Bounds on the magnetization of the extended Hubbard model of poly(vinylidene p-phenylene)

An infinite chain of C8H6 units is modelled by one π orbital on each of the sites A, B, C, D, E, F, G, L (carbon). Each cell's bonds, with the far end's cell offset in brackets, are of four types:
  α: A–B, with t = 2.6
  β: C–D, C–L, E–F, F–G, with t = 2.4
  γ: D–E, G–L, with t = 2.4
  δ: A–C, F–A(1), with t = 2.2
Coordination numbers are 3 for A, C and F, 1 for B, and 2 for D, E, G and L.

  H = Σ_bonds [−t T_ij + V q_i q_j] + Σ_sites (U/2) q_i²,

with T_ij = Σ_σ (c†_iσ c_jσ + h.c.) and q_i = n_i − 1. Here V = 2 and U = 6. Energies are in eV. There is n = 1 electron per site. Let m be twice the total Sᶻ per site, and e(m) the lowest energy per site at that m. How large can m be in a ground state, with and without a field term −b m?

Bounds are rounded outwards (lower ones down, upper ones up), and the lines' intercepts down; a tiny safety margin can shift even round values. Percentages come from the printed numbers, and the percentage of saturation is rounded up.

Lower bounds come from Anderson's argument. In a symmetry-averaged state equivalent terms have equal means, so one cell of H − 2bSᶻ has the same mean as any cluster operator h with the same total coefficient for each type of term. That mean is at least the lowest level of h over all particle numbers, or the sum of these if several clusters share h. The equivalent sites are C ~ F and D ~ E ~ G ~ L. The coefficients are optimized on the sites A0 C0 D0 E0 (I) and F0 A1 B1 C1 (II), and then on D0 E0 F0 G0 A1 B1 C1, there with T_ij and S_i·S_j allowed on further pairs (S_i the spin at i), in 6 s a point. Sites are named by position, so B1 is site B of cell 1. Upper bounds are from matrix-product states of bond dimension up to 56. The gap between the two is given relative to the energy 2.334 that the lowest trial state gains over uncorrelated sites, filled at random so as to minimize just the on-site terms. These have energy 0.

At m = 1/4, with sites numbered from 1 as listed, the coefficients on four sites, at b = 2.02, round to
  h on I = −9.6 T_23 − 4.8 T_34 − 3.16 T_12 − 0.19 q_1² + 5.6 q_2² + 11.67 q_3² + 0.33 q_4² + 8 q_2 q_3 + 4 q_3 q_4 + 1.28 q_1 q_2 − 1.52 Sᶻ_1 − 8.13 Sᶻ_2 − 13.18 Sᶻ_3 − 2.98 Sᶻ_4.
  h on II = −2.6 T_23 − 1.24(T_12 + T_24)/2 + 3.19 q_2² + 3 q_3² + 0.4(q_1² + q_4²)/2 + 2 q_2 q_3 + 2.72(q_1 q_2 + q_2 q_4)/2 − 2.52 Sᶻ_2 − 4.04 Sᶻ_3 + 0.05(Sᶻ_1 + Sᶻ_4)/2.
With 0, 1, 2, … electrons the lowest levels are about 30.69, −5.70, −17.58, −21.050, −21.062, −21.050, −17.58, −5.70, 30.69 on I; 11.31, 0.34, −3.73, −4.278, −4.277, −4.278, −3.73, 0.34, 11.31 on II. The proved minima give e ≥ [−21.0618 − 4.2778 + 2.02 × 2]/8 ≥ −2.663.

At m = 7/8, the coefficients on four sites, at b = 4.25, round to
  h on I = −9.6 T_23 − 4.8 T_34 − 3.29 T_12 − 0.05 q_1² + 5.78 q_2² + 11.4 q_3² + 0.6 q_4² + 8 q_2 q_3 + 4 q_3 q_4 + 0.26 q_1 q_2 − 5.03 Sᶻ_1 − 15.68 Sᶻ_2 − 27.18 Sᶻ_3 − 6.82 Sᶻ_4.
  h on II = −2.6 T_23 − 1.11(T_12 + T_24)/2 + 3.05 q_2² + 3 q_3² + 0.22(q_1² + q_4²)/2 + 2 q_2 q_3 + 3.74(q_1 q_2 + q_2 q_4)/2 − 3.47 Sᶻ_2 − 8.5 Sᶻ_3 − 1.32(Sᶻ_1 + Sᶻ_4)/2.
The levels are about 29.99, −12.26, −23.48, −26.41, −27.355, −26.41, −23.48, −12.26, 29.99 on I; 12.01, −0.59, −5.88, −6.638, −6.645, −6.638, −5.88, −0.59, 12.01 on II. The proved minima give e ≥ [−27.3551 − 6.6451 + 4.25 × 7]/8 ≥ −0.532. A separate certificate, not shown, has less rounded coefficients, and its own minima over all particle numbers give −0.531.

The table's other lower bounds, including all those on 7 sites, come from separate certificates that are not shown. Unless stated otherwise, what follows uses the better lower bound in each row. Full polarization is m = 1. Each certificate holds at every m, as a line of slope b below e(m).
m | lower bound, 4 sites | lower bound, 7 sites | upper bound | gap | the better bound's line
0 | −2.909 | −2.505 | −2.334 | 7.3% | −2.505
1/4 | −2.663 | −2.244 | −1.996 | 11% | −2.703 + 1.836m
1/2 | −2.063 | −1.742 | −1.550 | 8.2% | −2.842 + 2.199m
5/8 | −1.593 | −1.406 | −1.255 | 6.5% | −3.465 + 3.294m
3/4 | −1.062 | −0.965 | −0.881 | 3.6% | −3.858 + 3.857m
7/8 | −0.531 | −0.483 | −0.450 | 1.4% | −3.858 + 3.857m
The fully polarized state is a single product state, with e(1) = 0 exactly.

Without a field, no line may lie above a trial energy at the ground state's m. Here the state with m = 0 reaches −2.334, so m ≤ (−2.334 + 2.703)/1.836 ≤ 0.21. That is 21% of saturation at most. By convexity and spin reversal e(0) is the minimum, so full polarization costs at least 0.000 + 2.334 = 2.334 and at most 0.000 + 2.505 = 2.505 eV per site. To beat the state with m = 7/8, saturation needs b ≥ (0.000 + 0.450)/0.125 ≥ 3.600.

In a field, m minimizes e − bm. A line a + sm and a trial value Φ of e − bm then require a + (s − b)m ≤ Φ.
  At b = 0.8 the state with m = 0 reaches −2.334, so m ≤ (−2.334 + 2.703)/(1.836 − 0.8) ≤ 0.36.
  At b = 1.5 the state with m = 1/4 reaches −2.371, so m ≤ (−2.371 + 3.465)/(3.294 − 1.5) ≤ 0.61.
  At b = 2.3 the state with m = 1/2 reaches −2.700, so m ≥ (−2.700 + 2.505)/(0 − 2.3) ≥ 0.08 and m ≤ (−2.700 + 3.858)/(3.857 − 2.3) ≤ 0.75.
  At b = 3.1 the state with m = 3/4 reaches −3.206, so m ≥ (−3.206 + 2.842)/(2.199 − 3.1) ≥ 0.40 and m ≤ (−3.206 + 3.858)/(3.857 − 3.1) ≤ 0.87.

Convexity also brackets the field that holds a given m between chords:
  m = 1/4: b ≥ (−2.244 + 2.334)/0.25 ≥ 0.36 and b ≤ (−1.255 + 2.244)/0.375 ≤ 2.64
  m = 1/2: b ≥ (−1.742 + 2.334)/0.5 ≥ 1.18 and b ≤ (−0.881 + 1.742)/0.25 ≤ 3.45
  m = 5/8: b ≥ (−1.406 + 1.996)/0.375 ≥ 1.57 and b ≤ (0.000 + 1.406)/0.375 ≤ 3.75
  m = 3/4: b ≥ (−0.965 + 1.550)/0.25 ≥ 2.34 and b ≤ (0.000 + 0.965)/0.25 ≤ 3.86
  m = 7/8: b ≥ (−0.483 + 0.881)/0.125 ≥ 3.18 and b ≤ (0.000 + 0.483)/0.125 ≤ 3.87